Raising a lower bound with cutting planes, one fixed square at a time: 6 electrons in 5 orbitals of the formamidinium ion with its C–N3 bond stretched to 3.40 Å

The formamidinium ion (CH₅N₂⁺, SMILES NC=[NH2+], with its heavy atoms numbered from the left), with its C–N3 bond stretched from 1.30 to 3.40 Å. Bond lengths in Å: N1–C 1.30. We keep 6 electrons in 5 atom-centred combinations of RHF/cc-pVDZ orbitals, and freeze the other 18. They are 1 = pz(N1), 2 = pz(C), 3 = sp(C→N3), 4 = p(N3→C), 5 = pz(N3).

Let a_p and b_p remove an up and a down electron from orbital p, and E_pq = a_p†a_q + b_p†b_q. Then H = Σ h_pq E_pq + ½ Σ (pq|rs) (E_pq E_rs − δ_qr E_ps) is defined by these rounded integrals, with h_pq = h_qp and (pq|rs) = (qp|rs) = (rs|pq). Any others are set to zero. That can drop small repulsion integrals, apart from their mean field, which we add to h. With that and the rounding, this H is only a model of the active space. Energies are in millihartree.
h11 = −1994, h22 = −2008, h33 = −2182, h44 = −2232, h55 = −2115, h12 = −128, h15 = 1, h25 = −4, h34 = −40
(11|11) = 708, (11|22) = 350, (11|33) = 297, (11|44) = 143, (11|55) = 121, (22|22) = 623, (22|33) = 533, (22|44) = 182, (22|55) = 151, (33|33) = 628, (33|44) = 218, (33|55) = 186, (44|44) = 675, (44|55) = 604, (55|55) = 680
(12|12) = 6, (13|13) = 2, (23|23) = 66, (24|24) = 2, (34|34) = 4, (45|45) = 35
(11|12) = −11, (11|34) = −6, (22|12) = −8, (22|34) = −6, (33|12) = −13, (33|34) = −7, (44|12) = −2, (44|34) = −19, (55|34) = −17
(13|23) = −6, (23|24) = 5

E₀ is the lowest energy of this finite-basis H for 6 electrons with total spin 0. ⟨H⟩ is linear in the moments γ_pq = ⟨E_pq⟩ and Γ(pq|rs) = ⟨E_pq E_rs⟩ − δ_qr γ_ps, the spin-free one- and two-electron reduced density matrices (RDMs). As H is real, we can take the state to be real, with γ_pq = γ_qp and Γ(pq|rs) = Γ(rs|pq) = Γ(qp|sr). Minimizing ⟨H⟩ over all values of the moments that meet a chosen set of necessary conditions is a semidefinite program, and gives a lower bound (the variational 2-RDM method, or bootstrap).

Our operators are the excitations E_pq, the triplet excitations M_pq = √6 b_p†a_q, the singlet pairs S_pq = b_q a_p + b_p a_q, the triplet pairs T_pq = √6 a_q a_p, the hole pairs S† and T†, and c_p = √2 a_p and c†. The square roots only clear fractions. Averaging a state over all directions of its spin leaves γ and Γ unchanged, so we always do so, for trial states too. Then γ and Γ determine the averages of our operators' products, through ⟨a_p†a_q⟩ = γ_pq/2, ⟨a_p†b_r†b_s a_q⟩ = [2Γ(pq|rs) + Γ(ps|rq)]/6 and ⟨a_p†a_r†a_s a_q⟩ = [Γ(pq|rs) − Γ(ps|rq)]/6, and the same with a and b exchanged.

The N-representability conditions that we impose are:
- Sum rules, two for the number of electrons and one for the total spin: Σ γ_pp = 6, Σ_r Γ(pq|rr) = 5γ_pq and Σ_r Γ(pr|rq) = −γ_pq.
- The square O†O has ⟨O†O⟩ ≥ 0 for every real combination O of the operators in a chosen basis, so that their moment matrix ⟨A†B⟩ is positive semidefinite. It has a block for each type of operator, and the constant 1 counts as type E. Complete blocks give the P (S, T), Q (S†, T†) and G (E, M) conditions.

For a cubic operator O, the three-body terms cancel in the anticommutator {O†, O} = O†O + OO†, which we take as its square. So ⟨{O†, O}⟩ ≥ 0 is one more condition on the same moments (Erdahl). Cubic operators in the basis get blocks of their own, with entries ⟨{A†, B}⟩. The blocks Ec and Ma hold the products E_pq c_r (spin 1/2) and M_pq a_r (spin 3/2), and if complete they give the T2 condition. Sc and Ta hold S_pq c_r (spin 1/2) and T_pq a_r (spin 3/2), and give T1. Not all are independent, as S_pq c_r + S_qr c_p + S_rp c_q = 0.

This H is small enough to diagonalize, so we do that first. To make a trial state, we take the main kets of the exact lowest state, and optimize and round their amplitudes. This trial state, which we don't normalize, gives an upper bound. In its kets, pq creates the singlet pair a_p†b_q† + a_q†b_p†, and pp creates a_p†b_p†.
ψ = 50|11 33 55⟩ + 38|11 34 55⟩ + 37|12 34 55⟩ + 34|12 33 55⟩ + 13|22 34 55⟩ − 12|11 33 44⟩ + 11|22 33 55⟩ + 8|11 44 55⟩ − 8|12 33 44⟩ + 8|12 44 55⟩ − 5|11 22 55⟩ + 5|14 23 55⟩ + 3|22 44 55⟩ − 2|22 33 44⟩
Its energy is U ≈ −8528.505. The orbitals hold 1.38, 0.62, 1.37, 0.67 and 1.96 electrons. By the gap we mean U minus the lower bound, and by a gain or loss a rise or fall of the lower bound. We also use E₀ to judge our progress and decide when to stop.

We start with every linear and quadratic operator in the basis. The bound is then −8554.51.

Instead of enlarging the basis, we now add cutting planes: single conditions ⟨{O†, O}⟩ ≥ 0, in which O has up to 6 terms with fixed coefficients. The most violated cut on a few operators is the lowest eigenvector of their moment matrix at the minimizer. We also try 1 − θ times that matrix plus θ times the trial state's, which favours an O that nearly annihilates ψ. The eigenvectors are scaled and rounded to integers.

If the square averages to −v at the minimizer and to s in ψ, then moving the minimizer a fraction v/(v + s) of the way to ψ satisfies the cut. So its gain has the ceiling gap × v/(v + s). At each step we search the cubic operators for small sets that give a violated cut, and shortlist up to ten by cheap estimates that use ψ. We make their cuts for θ = 0, 0.5, 0.8 and 0.95, and discard any that the minimizer satisfies. We try the rest by solving again, and keep the best. Those that we show or work through are picked afterwards: the winner, and a random sample that favours cuts from the same set. Choices are made before rounding, and ties or very near ties are broken arbitrarily. Gains, losses and computed bounds follow from the rounded gaps, so a very small gain or loss shows as zero. Moments, matrix entries, weights and other diagnostics are each rounded from unrounded values, so they can disagree in the last digits, or show as zero when small. Numbers are computed in floating point unless they are called proved. Proved bounds are rounded outwards, and the windows between them come from the printed numbers. By the minimizer we mean the optimal moments, taken near their analytic centre if they aren't unique.

Steps 1 and 2, showing only what we keep:
step | gap | θ | O | ⟨{O†, O}⟩ | in ψ | ceiling | gain
1 | 26.00 | 0 | 6 E43c3 + 4 E33c3 − 4 E55c3 + 3 E22c3 − 3 E44c3 + 2 E11c3 | −7.2 | 4.4 | 16.1 | 2.18
2 | 23.82 | 0 | 5 M34a5 + M44a5 | −3.6 | 0.32 | 21.9 | 3.18

The dual solution is a certificate: it writes ⟨H⟩ as the bound plus nonnegative terms, such as weighted squares. A term's slack is its value in ψ, so the slacks add up to the gap and show where the bound, or ψ, falls short. In a tight certificate, an operator's square can therefore have a large weight only if the operator nearly annihilates ψ. A certificate's split into squares isn't unique, so squares that we quote in different places can come from different splits.

Step 3. The gap is 20.64. We try 20 cuts, and show 5.
Slack in each block or other part of the certificate, leaving out any that rounds to zero: E 8.0, M 0.5, S 3.5, S† 4.4, T† 1.5, cuts 2.7.
Terms with most slack, taking at most one from each block: the square of E22 + 0.8 E33 + 0.77 E11 − 2.69 + … with weight 282 has 7; the square of S23 − 0.5 S13 − 0.03 S35 + … with weight 58 has 2.3; the square of E43c3 + 0.67 E33c3 − 0.67 E55c3 + 0.5 E22c3 + … with weight 18 has 2.2.
The minimizer has γ22 = 0.70 (0.62 in ψ) and Γ(23|32) = −0.56 (−0.47 in ψ; coefficient 66 in ⟨H⟩, counting every term with this moment). For A = S23c1 and B = S12c3,
⟨{A†, A}⟩ = 4 − 2γ11 − 2γ22 − 2γ33 + Γ(11|22) + Γ(11|33) + 2Γ(22|33) + 2Γ(23|32) = 0.2751
⟨{A†, B}⟩ = −2 + γ11 + γ22 + γ33 − Γ(11|22) − Γ(12|21) + Γ(13|31) − Γ(22|33) − Γ(23|32) = −0.804, ⟨{B†, B}⟩ = 4 − 2γ11 − 2γ22 − 2γ33 + 2Γ(11|22) + Γ(11|33) + 2Γ(12|21) + Γ(22|33) = 2.0897
In ψ, these entries are 0.4063; −0.93265, 2.172.
θ | O | ⟨{O†, O}⟩ | in ψ | ceiling | gain
0 | 5A + 2B | −0.84 | 0.19 | 16.8 | 0.62
0.8 | 7A + 3B | −1.5 | 0.29 | 17.3 | 0.40
0.8 | S11c2 + S22c1 | −0.13 | 0.030 | 16.8 | 0.51
0.5 | 9 S23c1 + 3 S11c3 + 2 S22c4 + S24c1 | −8.1 | 2.7 | 15.5 | 1.98
0 | 4 S33c2 + 2 S22c1 − 2 S33c1 − S24c3 | −3.7 | 2.3 | 12.7 | 1.64
We keep the square of 9 S23c1 + 3 S11c3 + 2 S22c4 + S24c1. To see why S23c1 and S11c3 go together, note that S23c1|12 33 55⟩ = −0.5 S11c3|11 33 55⟩. These kets have amplitudes 34 and 50 in ψ, so they cancel in S23c1 + 0.34 S11c3. Its square averages to 0.21 in ψ, against 0.41 for S23c1 alone.

Step 4. The gap is 18.66. We try 11 cuts, and show 3.
The minimizer has Γ(33|33) = 0.65 (0.77 in ψ) and γ22 = 0.69 (0.62 in ψ). For A = S33c2 and B = S33c1,
⟨{A†, A}⟩ = 8 − 4γ22 − 8γ33 + 4Γ(22|33) + 4Γ(33|33) = 0.47
⟨{A†, B}⟩ = −4γ12 + 4Γ(12|33) = 1.16, ⟨{B†, B}⟩ = 8 − 4γ11 − 8γ33 + 4Γ(11|33) + 4Γ(33|33) = 2.12
In ψ, these entries are 0.87; 1.24, 2.33.
θ | O | ⟨{O†, O}⟩ | in ψ | ceiling | gain
0 | 2A − B | −0.64 | 0.85 | 8.0 | 0.99
0.5 | 3 M13a4 + 2 M23a4 | −1.0 | 0.19 | 15.7 | 0.24
0 | 2 S33c2 + S22c1 − S33c1 | −0.94 | 0.76 | 10.3 | 1.61
We keep the square of 2 S33c2 + S22c1 − S33c1. Note that S33c2|12 33 55⟩ = S33c1|11 33 55⟩. These kets have amplitudes 34 and 50 in ψ, so they cancel in S33c2 − 0.68 S33c1. Its square averages to 0.26 in ψ, against 0.87 for S33c2 alone.

Step 5. The gap is 17.05. We try 21 cuts, and show 7.
The minimizer has γ22 = 0.70 (0.62 in ψ) and γ12 = 0.81 (0.86 in ψ; coefficient −256 in ⟨H⟩). For A = S22c1, B = S11c2 and C = S33c1,
⟨{A†, A}⟩ = 8 − 4γ11 − 8γ22 + 4Γ(11|22) + 4Γ(22|22) = 0.05
⟨{A†, B}⟩ = 4γ12 − 4Γ(11|12) − 4Γ(12|22) = −0.15, ⟨{B†, B}⟩ = 8 − 8γ11 − 4γ22 + 4Γ(11|11) + 4Γ(11|22) = 0.11
⟨{A†, C}⟩ = 4Γ(23|23) = −0.25, ⟨{B†, C}⟩ = −4Γ(13|23) = −0.18, ⟨{C†, C}⟩ = 8 − 4γ11 − 8γ33 + 4Γ(11|33) + 4Γ(33|33) = 2.14
In ψ, these entries are 0.015; 0, 0.015; −0.15, −0.10, 2.33.
θ | O | ⟨{O†, O}⟩ | in ψ | ceiling | gain
0 | 5A + 4B + C | −4.8 | 0.65 | 15.0 | 2.92
0.5 | 6A + 5B + C | −7.1 | 0.45 | 16.0 | 2.91
0.8 | 7A + 6B + C | −10 | 0.3 | 16.6 | 2.62
0.95 | 9A + 7B + C | −14 | 0.2 | 16.8 | 2.15
0 | 10 E22c3 + 9 E11c3 − 9 E44c3 − 8 E55c3 + 7 E43c3 + 3 E54c5 | −6.8 | 4.3 | 10.4 | 0.35
0.95 | 17 M34a5 − 4 M33a5 + M21a5 | −8.2 | 1.6 | 14.3 | 0.24
0 | 3 S22c1 + 2 S11c2 + S33c2 | −1.6 | 0.33 | 14.1 | 2.67
We keep the square of 5 S22c1 + 4 S11c2 + S33c1.

Step 6. The gap is 14.13. We try 14 cuts, and show 7.
Terms with most slack: the square of E22 + 0.78 E33 + 0.75 E11 − 2.63 + … with weight 244 has 4.6; the square of S33c2 + 0.5 S22c1 − 0.5 S33c1 with weight 9.3 has 1.8; the square of S23c1 + 0.33 S11c3 + 0.22 S22c4 + 0.11 S24c1 with weight 33 has 1.1.
The minimizer has Γ(33|44) = 1.24 (0.68 in ψ) and Γ(35|53) = −0.70 (−1.33 in ψ; coefficient 0 in ⟨H⟩). For A = M34a5, B = M44a5 and C = M21a5,
⟨{A†, A}⟩ = 3γ33 − 2Γ(33|44) − 2Γ(33|55) − Γ(34|43) − Γ(35|53) + Γ(44|55) − Γ(45|54) = 0.0483
⟨{A†, B}⟩ = 3γ34 − 3Γ(34|44) − 2Γ(34|55) − Γ(35|54) = −0.259, ⟨{B†, B}⟩ = 3γ44 − 3Γ(44|44) − Γ(44|55) − 2Γ(45|54) = 1.38
⟨{A†, C}⟩ = −Γ(12|34) − 2Γ(14|32) = −0.21, ⟨{B†, C}⟩ = −Γ(12|44) − 2Γ(14|42) = −0.07, ⟨{C†, C}⟩ = 3γ22 − 2Γ(11|22) + Γ(11|55) − Γ(12|21) − Γ(15|51) − 2Γ(22|55) − Γ(25|52) = 1.76
In ψ, these entries are 0.1005; −0.398, 1.792; −0.118, −0.056, 2.44.
θ | O | ⟨{O†, O}⟩ | in ψ | ceiling | gain
0 | 10A + 2B + C | −2.7 | 1.2 | 9.8 | 0.62
0.8 | 14A + 3B + C | −4.4 | 1.2 | 11.1 | 0.75
0.95 | 17A + 4B + C | −5.1 | 1.6 | 10.8 | 0.55
0.8 | 6 M21a5 + 5 M11a5 + 5 M12a5 + 4 M34a5 | −6.6 | 3.7 | 9.1 | 0.17
0 | 6 M34a5 + 4 M21a5 + 3 M11a5 + 3 M12a5 + M43a5 | −7.3 | 0.93 | 12.5 | 0.62
0 | 9 S33c2 − 5 S33c1 − 2 S44c2 + S44c1 | −7.4 | 4.9 | 8.5 | 0.43
0.8 | 9 S33c2 − 5 S33c1 − 2 S44c2 | −4.8 | 5.3 | 6.7 | 0.25
We keep the square of 14 M34a5 + 3 M44a5 + M21a5. Note that M34a5|12 44 55⟩ = −M44a5|12 34 55⟩. These kets have amplitudes 8 and 37 in ψ, so they cancel in M34a5 + 0.22 M44a5. Its square averages to 0.012 in ψ, against 0.10 for M34a5 alone.

Step 7. The gap is 13.38. We try 11 cuts, and show 3.
Slack by part: E 4.9, M 0.5, S† 2.0, T† 1.4, cuts 4.6.
The minimizer has γ22 = 0.68 (0.62 in ψ) and Γ(13|31) = −0.93 (−0.88 in ψ; coefficient 2 in ⟨H⟩). For A = S23c1 and B = S13c2,
⟨{A†, A}⟩ = 4 − 2γ11 − 2γ22 − 2γ33 + Γ(11|22) + Γ(11|33) + 2Γ(22|33) + 2Γ(23|32) = 0.39
⟨{A†, B}⟩ = −2 + γ11 + γ22 + γ33 − Γ(11|33) + Γ(12|21) − Γ(13|31) − Γ(22|33) − Γ(23|32) = 0.541, ⟨{B†, B}⟩ = 4 − 2γ11 − 2γ22 − 2γ33 + Γ(11|22) + 2Γ(11|33) + 2Γ(13|31) + Γ(22|33) = 0.59
In ψ, these entries are 0.406; 0.526, 0.713.
θ | O | ⟨{O†, O}⟩ | in ψ | ceiling | gain
0 | 4A − 3B | −1.4 | 0.29 | 11.1 | 0.36
0.95 | 4 S23c1 − 3 S13c2 + S14c2 − S24c1 | −2.6 | 0.24 | 12.2 | 0.40
0.8 | 8 S23c1 − 6 S13c2 − S24c1 | −7.3 | 0.93 | 11.9 | 0.54
We keep the square of 8 S23c1 − 6 S13c2 − S24c1. Note that S23c1|12 33 55⟩ = S13c2|12 33 55⟩. So this ket of ψ is annihilated by S23c1 − S13c2. Its square averages to 0.067 in ψ, against 0.41 for S23c1 alone.

Step 8. The gap is 12.84. We try 15 cuts, and show 4.
The minimizer has γ12 = 0.80 (0.86 in ψ; coefficient −256 in ⟨H⟩) and γ44 = 1.10 (0.67 in ψ). For A = S33c2, B = S33c1, C = S44c2 and D = S44c1,
⟨{A†, A}⟩ = 8 − 4γ22 − 8γ33 + 4Γ(22|33) + 4Γ(33|33) = 0.702
⟨{A†, B}⟩ = −4γ12 + 4Γ(12|33) = 1.249, ⟨{B†, B}⟩ = 8 − 4γ11 − 8γ33 + 4Γ(11|33) + 4Γ(33|33) = 2.25
⟨{A†, C}⟩ = 4Γ(34|34) = 0.35, ⟨{B†, C}⟩ = 0, ⟨{C†, C}⟩ = 8 − 4γ22 − 8γ44 + 4Γ(22|44) + 4Γ(44|44) = 1.94
⟨{A†, D}⟩ = 0, ⟨{B†, D}⟩ = 4Γ(34|34) = 0.35, ⟨{C†, D}⟩ = −4γ12 + 4Γ(12|44) = 0.23, ⟨{D†, D}⟩ = 8 − 4γ11 − 8γ44 + 4Γ(11|44) + 4Γ(44|44) = 1.85
In ψ, these entries are 0.873; 1.2435, 2.334; 0.58, 0, 2.25; 0, 0.58, −1.11, 0.96.
θ | O | ⟨{O†, O}⟩ | in ψ | ceiling | gain
0 | 9A − 5B − 2C + D | −6.7 | 4.9 | 7.4 | 0.31
0 | 7 M13a5 + 5 M23a5 + 3 M33a4 + 3 M43a4 + 2 M12a4 − 2 M24a5 | −5.6 | 13 | 3.9 | 0.09
0 | 9 S11c2 + 7 S22c1 + 2 S15c2 + 2 S34c1 − S44c2 | −6.2 | 3.7 | 8.0 | 0.10
0.5 | 9 S33c2 − 5 S33c1 − 2 S44c2 | −4.1 | 5.3 | 5.6 | 0.15
We keep the square of 9 S33c2 − 5 S33c1 − 2 S44c2 + S44c1.

Step 9. The gap is 12.53. We try 18 cuts, and show 6.
The minimizer has Γ(33|44) = 1.35 (0.68 in ψ) and Γ(35|53) = −0.59 (−1.33 in ψ; coefficient 0 in ⟨H⟩). For A = M34a5, B = M12a5, C = M21a5, D = M22a5 and F = M43a5,
⟨{A†, A}⟩ = 3γ33 − 2Γ(33|44) − 2Γ(33|55) − Γ(34|43) − Γ(35|53) + Γ(44|55) − Γ(45|54) = 0.0423
⟨{A†, B}⟩ = −Γ(12|43) − 2Γ(13|42) = −0.0258, ⟨{B†, B}⟩ = 3γ11 − 2Γ(11|22) − 2Γ(11|55) − Γ(12|21) − Γ(15|51) + Γ(22|55) − Γ(25|52) = 0.721
⟨{A†, C}⟩ = −Γ(12|34) − 2Γ(14|32) = −0.131, ⟨{B†, C}⟩ = −3Γ(12|12) = −0.606, ⟨{C†, C}⟩ = 3γ22 − 2Γ(11|22) + Γ(11|55) − Γ(12|21) − Γ(15|51) − 2Γ(22|55) − Γ(25|52) = 1.675
⟨{A†, D}⟩ = −Γ(22|34) − 2Γ(23|42) = −0.074, ⟨{B†, D}⟩ = 3γ12 − 3Γ(12|22) − 2Γ(12|55) − Γ(15|52) = 0.090, ⟨{C†, D}⟩ = −3Γ(12|22) + Γ(12|55) − Γ(15|52) = 1.179, ⟨{D†, D}⟩ = 3γ22 − 3Γ(22|22) − Γ(22|55) − 2Γ(25|52) = 1.312
⟨{A†, F}⟩ = −3Γ(34|34) = −0.148, ⟨{B†, F}⟩ = −Γ(12|34) − 2Γ(14|32) = −0.13, ⟨{C†, F}⟩ = −Γ(12|43) − 2Γ(13|42) = −0.026, ⟨{D†, F}⟩ = −Γ(22|34) − 2Γ(23|42) = −0.074, ⟨{F†, F}⟩ = 3γ44 − 2Γ(33|44) + Γ(33|55) − Γ(34|43) − Γ(35|53) − 2Γ(44|55) − Γ(45|54) = 1.18
In ψ, these entries are 0.1005; 0.0422, 0.283; −0.118, −0.705, 2.437; −0.058, −0.533, 1.9427, 1.646; −0.434, −0.118, 0.042, −0.058, 2.20.
θ | O | ⟨{O†, O}⟩ | in ψ | ceiling | gain
0 | 5A + 4B + 4C − 3D + F | −3.8 | 0.76 | 10.4 | 0.20
0.5 | 9A + 6B + 6C − 5D + 2F | −10 | 1.4 | 11.0 | 0.20
0.8 | 10A + 5B + 5C − 4D + 2F | −8.8 | 0.66 | 11.7 | 0.19
0.95 | 15A + 6C + 5B − 5D + 3F | −13 | 0.6 | 12.0 | 0.13
0.95 | 24 M33a4 + 19 M43a4 + 14 M12a4 − 14 M22a4 + 13 M21a4 − 10 M53a5 | −18 | 1.8 | 11.4 | 0.01
0 | 7 S11c3 − 7 S22c3 − 6 S12c3 + 3 S24c1 + 2 S15c3 + S14c5 | −6.3 | 9.3 | 5.1 | 0.19
We keep the square of 5 M34a5 + 4 M12a5 + 4 M21a5 − 3 M22a5 + M43a5. Note that M34a5|12 44 55⟩ = −M43a5|12 33 55⟩. These kets have amplitudes 8 and 34 in ψ, so they cancel in M34a5 + 0.24 M43a5. Its square averages to 0.019 in ψ, against 0.10 for M34a5 alone.

Step 10. The gap is 12.33. We try 16 cuts, and show 6.
The minimizer has γ55 = 1.44 (1.96 in ψ). For A = M51a2 and B = M21a2,
⟨{A†, A}⟩ = 3γ55 + Γ(11|22) − 2Γ(11|55) − Γ(12|21) − Γ(15|51) − 2Γ(22|55) − Γ(25|52) = −0.0279
⟨{A†, B}⟩ = 3γ25 − 2Γ(11|25) − Γ(12|51) − 3Γ(22|25) = −0.0358, ⟨{B†, B}⟩ = 3γ22 − Γ(11|22) − 2Γ(12|21) − 3Γ(22|22) = 0.212
In ψ, these entries are 0.011; 0, 0.02.
θ | O | ⟨{O†, O}⟩ | in ψ | ceiling | gain
0 | 5A + B | −0.84 | 0.30 | 9.1 | 0.02
0.8 | A | −0.028 | 0.011 | 8.9 | 0.02
0.95 | 16 M34a5 − 6 M33a5 − 2 M43a5 + M22a5 | −4.5 | 1.9 | 8.7 | 0.12
0 | 5 M34a5 − 3 M33a5 − 2 M43a5 + M22a5 + M32a3 + M52a5 | −1.8 | 3.2 | 4.4 | 0.29
0.5 | 18 M34a5 − 9 M33a5 − 5 M43a5 + 2 M22a5 + M41a4 − M42a4 | −17 | 8.6 | 8.2 | 0.49
0.8 | 13 M34a5 − 5 M33a5 − 2 M43a5 + M22a5 | −3.9 | 1.4 | 9.1 | 0.22
We keep the square of 18 M34a5 − 9 M33a5 − 5 M43a5 + 2 M22a5 + M41a4 − M42a4.

Step 11. The gap is 11.84. We try 20 cuts, and show 8.
The minimizer has Γ(11|44) = 1.66 (0.89 in ψ) and Γ(22|44) = 0.87 (0.45 in ψ). For A = M41a2 and B = M21a3,
⟨{A†, A}⟩ = 3γ44 + Γ(11|22) − 2Γ(11|44) − Γ(12|21) − Γ(14|41) − 2Γ(22|44) − Γ(24|42) = −0.0175
⟨{A†, B}⟩ = −3Γ(23|24) = 0.1324, ⟨{B†, B}⟩ = 3γ22 − 2Γ(11|22) + Γ(11|33) − Γ(12|21) − Γ(13|31) − 2Γ(22|33) − Γ(23|32) = 2.00
In ψ, these entries are 0.011; 0.084, 1.90.
θ | O | ⟨{O†, O}⟩ | in ψ | ceiling | gain
0 | 11A − B | −3.0 | 1.4 | 8.1 | 0.01
0.5 | 13A − B | −4.4 | 1.6 | 8.7 | 0.01
0.8 | 15A − B | −5.9 | 1.9 | 9.0 | 0.01
0.95 | 17A − B | −7.6 | 2.2 | 9.2 | 0.01
0 | 18 E43c3 + 13 E33c3 − 7 E55c3 − 6 E44c3 + 4 E22c3 + 2 E54c5 | −4.8 | 19 | 2.39 | 0.12
0.8 | 15 M34a5 − 5 M11a5 − 4 M22a5 + 3 M43a5 | −3.9 | 3.8 | 6.0 | 0.05
0.95 | 9 S33c2 − 7 S33c1 − 4 S13c4 − 3 S44c2 + 2 S44c1 | −5.5 | 3.7 | 7.1 | 0.02
0.8 | 3 S33c2 − 2 S33c1 − S13c4 − S44c2 | −0.36 | 0.51 | 4.9 | 0.02
We keep the square of 18 E43c3 + 13 E33c3 − 7 E55c3 − 6 E44c3 + 4 E22c3 + 2 E54c5.

Step 12. The gap is 11.72. We try 21 cuts, and show 8.
The minimizer has Γ(11|44) = 1.63 (0.89 in ψ) and Γ(22|44) = 0.85 (0.45 in ψ). For A = M41a2 and B = M21a3,
⟨{A†, A}⟩ = 3γ44 + Γ(11|22) − 2Γ(11|44) − Γ(12|21) − Γ(14|41) − 2Γ(22|44) − Γ(24|42) = −0.023
⟨{A†, B}⟩ = −3Γ(23|24) = 0.15, ⟨{B†, B}⟩ = 3γ22 − 2Γ(11|22) + Γ(11|33) − Γ(12|21) − Γ(13|31) − 2Γ(22|33) − Γ(23|32) = 2.00
In ψ, these entries are 0.011; 0.084, 1.90.
θ | O | ⟨{O†, O}⟩ | in ψ | ceiling | gain
0 | 10A − B | −3.3 | 1.3 | 8.4 | 0.01
0.5 | 12A − B | −4.9 | 1.5 | 9.0 | 0.01
0.8 | 15A − B | −7.7 | 1.9 | 9.4 | 0.01
0.95 | 16A − B | −8.7 | 2.0 | 9.5 | 0.01
0.8 | 9 M33a4 + 7 M43a4 − 5 M53a5 − 3 M22a4 − 2 M11a4 | −6.1 | 2.9 | 7.9 | 0.11
0.5 | 11 S33c2 − 7 S11c2 − 7 S33c1 − 3 S44c2 − 2 S13c4 − 2 S15c2 | −7.6 | 6.8 | 6.2 | 0.04
0 | 8 S23c1 − 6 S13c2 − 2 S14c2 + S13c5 | −3.3 | 3.4 | 5.8 | 0.16
0 | 7 S33c2 − 5 S33c1 − 2 S13c4 − 2 S24c3 − S44c2 | −4.3 | 5.3 | 5.2 | 0.31
We keep the square of 7 S33c2 − 5 S33c1 − 2 S13c4 − 2 S24c3 − S44c2.

Step 13. The gap is 11.41. We try 19 cuts, and show 7.
The minimizer has γ22 = 0.67 (0.62 in ψ) and Γ(13|32) = −0.578 (−0.612 in ψ; coefficient −12 in ⟨H⟩). For A = S23c1, B = S11c3, C = S22c3 and D = S25c3,
⟨{A†, A}⟩ = 4 − 2γ11 − 2γ22 − 2γ33 + Γ(11|22) + Γ(11|33) + 2Γ(22|33) + 2Γ(23|32) = 0.3779
⟨{A†, B}⟩ = 2γ12 − 2Γ(11|12) − 2Γ(12|33) − 2Γ(13|32) = −0.7542, ⟨{B†, B}⟩ = 8 − 8γ11 − 4γ33 + 4Γ(11|11) + 4Γ(11|33) = 2.408
⟨{A†, C}⟩ = 2γ12 − 2Γ(12|22) + 2Γ(13|32) = 0.0835, ⟨{B†, C}⟩ = 4Γ(12|12) = 0.8033, ⟨{C†, C}⟩ = 8 − 8γ22 − 4γ33 + 4Γ(22|22) + 4Γ(22|33) = 0.8907
⟨{A†, D}⟩ = γ15 − Γ(12|25) + Γ(13|35) − Γ(15|22) = −0.14, ⟨{B†, D}⟩ = 4Γ(12|15) = −0.096, ⟨{C†, D}⟩ = −4γ25 + 4Γ(22|25) + 2Γ(25|33) = −0.084, ⟨{D†, D}⟩ = 4 − 2γ22 − 2γ33 − 2γ55 + Γ(22|33) + 2Γ(22|55) + 2Γ(25|52) + Γ(33|55) = 1.04
In ψ, these entries are 0.406; −0.725, 2.529; 0.1034, 0.940, 1.068; 0, 0, 0, 0.79.
θ | O | ⟨{O†, O}⟩ | in ψ | ceiling | gain
0 | 6A + 3B − 3C + D | −2.0 | 1.0 | 7.6 | 0.13
0.5 | 12A + 6B − 6C + D | −7.8 | 1.8 | 9.3 | 0.13
0.8 | 19A − 10C + 9B + D | −18 | 2.6 | 10.0 | 0.11
0.95 | 19A − 10C + 9B | −14 | 1.8 | 10.1 | 0.07
0.5 | 14 S22c1 + 12 S33c2 − 7 S33c1 + 3 S34c2 + S12c5 | −5.5 | 12 | 3.6 | 0.01
0 | 11 S33c2 − 7 S33c1 + 5 S22c1 − 3 S44c2 + 2 S34c1 + S44c1 | −6.0 | 5.3 | 6.1 | 0.11
0.5 | 9 S22c1 + 8 S33c2 − 5 S33c1 + 2 S34c2 | −0.45 | 4.1 | 1.13 | 0.00
We keep the square of 12 S23c1 + 6 S11c3 − 6 S22c3 + S25c3.

Step 14, showing only what we keep:
step | gap | θ | O | ⟨{O†, O}⟩ | in ψ | ceiling | gain
14 | 11.28 | 0.5 | 9 S22c1 + 8 S11c2 + 2 S34c1 − S44c2 | −4.1 | 1.3 | 8.6 | 0.07

With 14 cuts, the bound is −8539.72 and the gap is 11.21. We stop here, because our limited search finds no candidate that gains much, though a wider one might. These are the cuts' weights in the final certificate, and what each is now worth:
step | gain when added | weight now | loss if removed now
1 | 2.18 | 0 | 0.00
2 | 3.18 | 0 | 0.00
3 | 1.98 | 0.29 | 0.96
4 | 1.61 | 0 | 0.00
5 | 2.92 | 1.1 | 1.89
6 | 0.75 | 0.18 | 0.37
7 | 0.54 | 0.026 | 0.02
8 | 0.31 | 0.068 | 0.31
9 | 0.20 | 0.13 | 0.45
10 | 0.49 | 0.062 | 0.97
11 | 0.12 | 0.033 | 0.08
12 | 0.31 | 0.15 | 0.44
13 | 0.13 | 0.030 | 0.16
14 | 0.07 | 0.021 | 0.07
Putting the cuts' terms into the basis instead (32 more operators), so that the solver can choose the coefficients, leaves a gap of 9.15.

Completing every cubic block would leave a gap of 1.823.

The sum-of-squares certificate for the conditions that we chose, rounded to rational numbers and verified in exact arithmetic, proves E₀ ≥ −8539.72.

With the trial state, we have proved −8539.72 ≤ E₀ ≤ −8528.50, a window of 11.22. Our earlier diagonalization gave E₀ ≈ −8528.89, so the lower bound is off by 10.83 and the upper by 0.39.